Lowest level of a polyomino of 17 squares with attractive walls

· A B C · ·
D E F G H ·
I J K L M N
· O P Q · ·

In the union of these 17 unit squares, a particle has the energy ∫|∇ψ|² + ∮αψ², so that ∂ψ/∂n + αψ = 0 on the boundary. Here α = −2 on every wall. Bound the lowest eigenvalue λ, in the continuum. Also bound s = ∫ψ² over the walls with α = −2, for the normalized ground state.

Bounds are rounded outwards (lower ones down, upper ones up). Gaps and the bounds on s come from the printed numbers.

A constant ψ gives λ ≤ (−2×20)/17 = −40/17. Along a straight run of squares, the energy per unit probability is at least the lowest level of an interval with the same length and end coefficients.

direction | runs | length | α at the ends | level ≥
along x | ABC, OPQ | 3 | −2, −2 | −4.039
along x | DEFGH | 5 | −2, −2 | −4.001
along x | IJKLMN | 6 | −2, −2 | −4.001
along y | AEJO, BFKP, CGLQ | 4 | −2, −2 | −4.006
along y | DI, HM | 2 | −2, −2 | −4.266
along y | N | 1 | −2, −2 | −5.757

No square's two runs are cheaper than N's, so slicing gives λ ≥ −9.758.

From above, try a piecewise bilinear ψ with these corner values:

 ·  0  0  0  0  ·  ·
 0  0  0  0  0  1  ·
 0  0  0  0  0  1 16
 0  0  0  0  0  2 16
 ·  0  0  0  0  ·  ·

Summed over A to Q, ∫|∇ψ|² = (0 + 0 + 0 + 0 + 0 + 0 + 0 + 6 + 0 + 0 + 0 + 0 + 16 + 1264 + 0 + 0 + 0)/6 = 643/3 and ∫ψ² = (0 + 0 + 0 + 0 + 0 + 0 + 0 + 12 + 0 + 0 + 0 + 0 + 28 + 3388 + 0 + 0 + 0)/36 = 857/9. The integral of ψ² is 447 where α = −2. So λ ≤ −6117/857 ≤ −7.137.

Hersch's method gives each shared edge its own number p, and adds p∫ψ² over that edge to the energy on one side and −p∫ψ² on the other, which changes nothing in total. Each square then separates into intervals with these Robin coefficients at their ends (α at walls), and λ is at least the lowest square's level. The table gives each interval's two coefficients and its ground state, with rounded constants and coordinates measured within the square, and adds up the exact levels, each rounded down.

square | x ends: ground state | y ends: ground state | level ≥
A | (−2, −1.8): cosh(2.32(1−x) − 1.0) | (0, −2): cosh(2.07y) | −5.406 − 4.266 = −9.672
B | (1.8, −2): cosh(2.00x + 1.5) | (−1.9, −2): cosh(2.36y − 1.1) | −4.016 − 5.570 = −9.586
C | (2, −2): exp(2x) | (−1.9, −2): cosh(2.36y − 1.1) | −4.000 − 5.570 = −9.570
D | (−2, −1.6): cosh(2.27(1−x) − 0.88) | (−0.8, −2): cosh(2.13y − 0.40) | −5.136 − 4.532 = −9.668
E | (1.6, −3.1): cosh(3.10x + 0.57) | (0, 0): 1 | −9.635
F | (3.1, −3.2): cosh(3.20x + 2.1) | (−0.2, 1.9): sin(0.908(1−y) + 0.45) | −10.242 + 0.824 = −9.418
G | (3.2, −2.3): sinh(2.29x + 0.90) | (−2, 1.9): cosh(2.00(1−y) + 1.8) | −5.255 − 4.008 = −9.263
H | (2.3, −2): sinh(1.99x + 1.3) | (−1.9, −2): cosh(2.36y − 1.1) | −3.980 − 5.570 = −9.550
I | (−2, −1.9): cosh(2.36(1−x) − 1.1) | (−2, 0.8): cosh(2.03(1−y) + 0.42) | −5.570 − 4.122 = −9.692
J | (1.9, −2.5): cosh(2.50x + 0.99) | (−1.7, 0): cosh(1.80(1−y)) | −6.273 − 3.227 = −9.500
K | (2.5, −3.1): cosh(3.10x + 1.1) | (0.1, 0.2): cos(0.539y − 0.18) | −9.619 + 0.290 = −9.329
L | (3.1, −3.5): cosh(3.50x + 1.4) | (1.9, 2): cos(1.70y − 0.84) | −12.253 + 2.905 = −9.348
M | (3.5, −2.4): sinh(2.39x + 0.84) | (−2, 1.9): cosh(2.00(1−y) + 1.8) | −5.724 − 4.008 = −9.732
N | (2.4, −2): sinh(1.99x + 1.2) | (−2, −2): cosh(2.40y − 1.2) | −3.973 − 5.757 = −9.730
O | (−2, −1.9): cosh(2.36(1−x) − 1.1) | (−2, 1.7): cosh(2.01(1−y) + 1.2) | −5.570 − 4.024 = −9.594
P | (1.9, −2.3): cosh(2.30x + 1.2) | (−2, −0.1): cosh(2.07(1−y) − 0.048) | −5.311 − 4.290 = −9.601
Q | (2.3, −2): sinh(1.99x + 1.3) | (−2, −1.9): cosh(2.36(1−y) − 1.1) | −3.980 − 5.570 = −9.550

Hence λ ≥ −9.732, set by M. Subdividing tightens this. Each row below uses the optimal p on its grid for the lower bound, and Rayleigh–Ritz with piecewise biquadratic functions for the upper one. Graded parts grow as 1:3:5:… from both ends.

parts per side | numbers p | functions | lower | upper | gap/(−upper) | time
1 | 24 | 89 | −9.730 | −9.620 | 1.1% | 7 ms
2 equal | 116 | 313 | −9.712 | −9.689 | 0.24% | 20 ms
4 graded | 504 | 1169 | −9.7052 | −9.7004 | 0.049% | 50 ms
8 graded | 2096 | 4513 | −9.70326 | −9.70234 | 0.0095% | 0.2 s
16 graded | 8544 | 17729 | −9.70273 | −9.70250 | 0.0024% | 0.8 s

If α = −2 is changed to β, the old ground state shows that the new level is at most −9.70250 + (β + 2)s.

β | lower | upper | hence
−3 | −19.508 | −19.506 | s ≤ 9.81
−2.2 | −11.384 | −11.383 | s ≤ 8.41
−1.8 | −8.1545 | −8.1540 | s ≥ 7.74
−1 | −3.2062 | −3.2055 | s ≥ 6.49

The best biquadratic trial state has s = 8.07, with 50.6% along the right of N, 25.3% along the bottom of MN, 23.9% along the top of N, 0.1% along the right of H and 0.1% along the other ten.